The 4pπ level of ClC²²⁺ at R = 2 bohr

An electron in ℝ³ has H = −½Δ − 17/r_A − 6/r_B in atomic units, with A and B fixed 2 apart. In ξ = (r_A+r_B)/2 and η = (r_B−r_A)/2, 4pπ has axial angular momentum m = 1, 2 nodes in ξ and no node in η. We enclose the 4pπ eigenvalue E.

Bounds are rounded outwards (lower ones down, upper ones up). Gaps and percentages come from the printed numbers, unless stated otherwise.

At R = 0 the level is the 4p state of charge 23, at −529/32. At large R, 4pπ becomes A's n = 4 parabolic state with n₁ = 2, n₂ = 0, at −289/32. The multipole series −289/32 − 6/R + 72/(17R²) − 432/(289R³) estimates −11.159, without proof.

With E = −(1/2)p², 2r_Ar_B(H−E) splits into
X = −∂(ξ²−1)∂ + 1/(ξ²−1) + p²(ξ²−1) − 46ξ on ξ > 1 and Y = −∂(1−η²)∂ + 1/(1−η²) + p²(1−η²) − 22η on |η| < 1.
Let α be X's third eigenvalue, and β Y's lowest. Both grow with p, and they cancel at the p of 4pπ. So any p and λ with α ≥ λ ≥ −β prove E ≥ −(1/2)p², and the reverse inequalities prove the reverse.

For a lower bound take p = 4.78 and λ = 1, and put ν = 46/2p = 1150/239 and x = 9.56(ξ−1). Expand in Laguerre functions, f = √x e^(−x/2) Σ cₖLₖ⁽¹⁾(x), whose squared norms go as the binomials C(k+1,1). X is the diagonal 19.12(k+1) − ν(ν−1) − 46, plus D†D with D = x d/dx + x/2 − 911/239, minus 4.78/(x+19.12). D†D is a sum of squares that link neighbouring k. The last term is −1/4 plus more squares, since f²x/(x+19.12) is the minimum of (f−d)² + xd²/19.12 over a second series d with coefficients dₖ. Dropping the squares that reach k ≥ 4 can only lower X − 1. It leaves a diagonal tail ≥ 30.0 and this form, exact in the proof and rounded here:
−46.47c₀² − 54.70c₁² − 24.69c₂² + 43.56c₃² + (3.312c₀ + 2c₁)² + 2(2.312c₁ + 3c₂)² + 3(1.312c₂ + 4c₃)² + 0.25(c₀ − d₀)² + 0.5(c₁ − d₁)² + 0.75(c₂ − d₂)² + (c₃ − d₃)² + 0.02615(d₀ − d₁)² + 0.07845(d₁ − d₂)² + 0.1569(d₂ − d₃)².
Gaussian elimination, here and below on the exact form, gives the pivots 0.276 (d₀), −35.5 (c₀), 0.602 (d₁), −38.7 (c₁), 0.975 (d₂), 3.58 (c₂), 1.13 (d₃), 23.1 (c₃). Each negative one counts an eigenvalue under λ, and with 2 negative pivots, α ≥ 1.

On series Σ (2l+1)uₗPₗ⁽¹⁾(η) of associated Legendre functions, Y + 1 has the form Σ C(l+1,2)[(2l+1)(l²+l−21)uₗ² + 22(l+2)(uₗ−uₗ₊₁)² + 22.8484(l+2)(l+3)(uₗ−uₗ₊₂)²/(2l+3)]. Dropping the squares that reach l ≥ 7 leaves a tail ≥ 35 and this symmetric 6×6 band matrix:
l | diagonal | to l+1 | to l+2 | pivot
1 | 63.84 | −66 | −54.84 | 63.8
2 | 300.8 | −264 | −195.8 | 233
3 | 1058 | −660 | −457.0 | 569
4 | 2958 | −1320 | −872.4 | 1272
5 | 5572 | −2310 | – | 1844
6 | 8915 | – | – | 783
With no negative pivot, β ≥ −1 and E ≥ −(1/2)(4.78)² ≥ −11.43.

For an upper bound keep every square, but set the coefficients with k ≥ 4 or l ≥ 7 to zero, which can only raise α and β. At p = 4.72, λ = 0.3 and ν = 575/118, X − 0.3 gives
−46.54c₀² − 55.32c₁² − 26.35c₂² + 40.39c₃² + (3.373c₀ + 2c₁)² + 2(2.373c₁ + 3c₂)² + 3(1.373c₂ + 4c₃)² + 4(0.3729c₃)² + 0.25(c₀ − d₀)² + 0.5(c₁ − d₁)² + 0.75(c₂ − d₂)² + (c₃ − d₃)² + 0.02648(d₀ − d₁)² + 0.07945(d₁ − d₂)² + 0.1589(d₂ − d₃)² + 0.2648d₃²,
with pivots 0.276 (d₀), −35.1 (c₀), 0.603 (d₁), −38.7 (c₁), 0.978 (d₂), 2.68 (c₂), 1.39 (d₃), −11.2 (c₃), so α < 0.3. Y + 0.3 gives Σ C(l+1,2)[(2l+1)(l²+l−21.7)uₗ² + 22(l+2)(uₗ−uₗ₊₁)² + 22.2784(l+2)(l+3)(uₗ−uₗ₊₂)²/(2l+3)], which is about −22 at (u₁, u₂, u₃, u₄, u₅, u₆) = (31, 20, 11, 5, 2, 1). So β < −0.3 and E < −11.13.

Keeping N Laguerre and L Legendre terms, and tuning p, gives these bounds on E. The spreads are the distances between the two bounds on α, and on β, at the true p.
N | L | α spread | β spread | lower | upper | gap/(−E) | time
0 | 0 | – | – | −20.0 | none | – | 7 ms
4 | 2 | 0.005 | 26 | −16.3 | −9.3 | 62% | 10 ms
4 | 4 | 0.005 | 8 | −13.2 | −10.9 | 21% | 8 ms
4 | 6 | 0.005 | 0.6 | −11.35 | −11.19 | 1.4% | 10 ms
4 | 8 | 0.005 | 0.01 | −11.2119 | −11.2082 | 0.033% | 8 ms
5 | 10 | 2×10⁻⁵ | 7×10⁻⁵ | −11.208926 | −11.208905 | 0.00019% | 8 ms
6 | 12 | 2×10⁻⁷ | 2×10⁻⁷ | −11.208907973 | −11.208907873 | 8.9×10⁻⁷% | 9 ms
The first row, with no squares, solves 12p + 23/p − 529/p² = 66.25. With long cuts but one whole group of squares omitted, the bound is −13.8 without p²(1−η²) (23% too low), −13.1 without D†D (17% too low), −12.4 without 22(1−η) (11% too low) and −11.221 without the differences of the dₖ (0.11% too low). The estimate −11.159 was 0.45% too high.

Uncertified, the eigenfunctions of X and Y for 4pπ have ⟨ξ⟩ = 1.621, ⟨ξ²⟩ = 2.886, ⟨η⟩ = 0.808 and ⟨η²⟩ = 0.671. So ⟨1/r_A⟩ = (1.621 + 0.808)/(2.886 − 0.671) = 1.10, ⟨1/r_B⟩ = (1.621 − 0.808)/(2.886 − 0.671) = 0.367. Their unrounded values give ⟨−½Δ⟩ = 9.64 and, by the virial theorem, dE/dR = 0.79.

Changing the number of ξ nodes from 2, cuts that reach a gap of 0.01% before rounding give:
level | ξ, η nodes | p | N | L | E
2pπ | 0, 0 | 8.8 | 2 | 12 | [−39.113, −39.111]
3pπ | 1, 0 | 6.1 | 3 | 10 | [−18.667, −18.666]
4pπ | 2, 0 | 4.7 | 5 | 9 | [−11.210, −11.208]
5pπ | 3, 0 | 3.9 | 6 | 8 | [−7.5692, −7.5688]
6pπ | 4, 0 | 3.3 | 7 | 8 | [−5.4854, −5.4852]
Written as −529/(2(n−δ)²), their midpoints have the quantum defects δ ≈ −0.601, −0.764, −0.858, −0.911 and −0.944.